Dicke model of 20 + 10 qubits

Qubits with Pauli matrices X, Y, Z form groups of N = 20 and 10, and Σₛ sums over group s. They couple to an untruncated mode through q = a + a† and yₛ = ΣₛXᵢ/√Nₛ. In units of a's quantum,
H = a†a + 0.125Σ₁Zᵢ + 0.5Σ₂Zᵢ + 0.5qy₁ + 0.6qy₂.
Enclose the ground energy E over all spin sectors, and ⟨q²⟩.

Bounds are rounded outwards (lower ones down, upper ones up), and product states' energies are rounded up. Gaps come from the printed numbers.

With |A|² = A†A, a†a = |a − a†|²/4 + q²/4 − 1/2, so the commuting coordinates x = (q, y₁, y₂) have the potential xᵀKx/4, with K = [1, 1, 1.2; 1, 0, 0; 1.2, 0, 0]. The qubits' splittings are Δ = 0.25, 1. If each group were an oscillator (Holstein–Primakoff), the squared frequencies would be the eigenvalues of diag(1, 0.25, 1)(K + diag(0, 0.25, 1)), so z³ − 2.0625z² − 0.565z + 0.2775 = 0 and z ≈ −0.462, 0.266, 2.26. A negative root means that ⟨X⟩ = 0 is unstable at large N, so there is no estimate. A product state with ⟨X⟩ = 0.99, 0.95, and each mode in its best Gaussian state, gives E ≤ −18.0438. Ritz's method on 5456 permutation-symmetric states about it gives E ≤ −18.0543, a gain of C ≈ 0.0105.

From below, subtract |A|²/4 for one operator A on each mode and each qubit, as if the ground state were a Gaussian in x.
For a: A = (a − a†) + 0.9842q + 1.136y₁ + 0.9565y₂. Its commutator leaves (0.9842 − 1)/2 = −0.0079.
For a qubit of group 1: A = −icY + 1.3459(X − y₁/√20) + (0.0334q + 0.1395y₁ − 0.1145y₂)/√20. Its own X has the weight 1.3459 + (0.1395 − 1.3459)/20 = 1.28558, so c = 0.25/1.28558 ≈ 0.19446 makes the commutator supply 0.125Z. In the sum over the group, Σ(X − y/√N)² = N − y² and its cross terms cancel, so the group costs 20(c² + 1.3459²)/4 ≤ 9.2464.
For a qubit of group 2: A = −icY + 1.793(X − y₂/√10) + (0.1735q − 0.708y₁ + 1.5121y₂)/√10. Its own X has the weight 1.793 + (1.5121 − 1.793)/10 = 1.76491, so c = 1/1.76491 ≈ 0.56660, and the cost is 10(c² + 1.793²)/4 ≤ 8.8398.
Let W's rows be the linear forms in x that end each A. What is left of K is
K + diag(0, 1.3459², 1.793²) − WᵀW = [0.00013255, 0.0001275, 0.00008765; 0.0001275, 0.00022656, −0.00004445; 0.00008765, −0.00004445, 0.00040009].
That is positive semidefinite, with the nonzero pivots 1.3e-4, 1.0e-4, 1.8e-4, so E ≥ −0.0079 − 9.2464 − 8.8398 = −18.0941.

With more digits, and with parts of W left out:
restriction | lower bound | gap/C | time
no x in the mode's A (adiabatic) | −18.544 | 47 | 10 ms
W diagonal | −18.740 | 65 | 10 ms
no q in the qubits' A | −18.104 | 4.7 | 10 ms
no y in the mode's A | −18.541 | 46 | 10 ms
no restriction | −18.0934 | 3.7 | 10 ms

Re-optimized squares give H + 0.01q² ≥ −17.4658 and H − 0.01q² ≥ −18.7759. Subtracting E ≤ −18.0543 and dividing shows 58.85 ≤ ⟨q²⟩ ≤ 72.16 in the ground state, where a's vacuum has 1.

With one thing changed, and C taken afresh in each row:
change | product state's ⟨X⟩ | its energy | oscillator estimate | E | gap/C
mode–qubit couplings × 0.25 | 0, 0 | −7.500000 | −7.526372 | [−7.526274, −7.526254] | 7.6e-4
× 0.5 | 0.739, 0.422 | −7.721 | unstable | [−7.842, −7.798] | 0.57
× 0.75 | 0.967, 0.85 | −11.286 | unstable | [−11.363, −11.313] | 1.9
× 1.5 | 0.998, 0.99 | −38.8703 | unstable | [−38.8954, −38.8729] | 8.7
× 2 | 0.999, 0.997 | −68.5779 | unstable | [−68.5971, −68.5833] | 2.6
each N × 4 | 0.99, 0.95 | −72.175 | unstable | [−72.224, −72.185] | 3.9
each N × 20 | 0.99, 0.95 | −360.876 | unstable | [−360.927, −360.888] | 3.3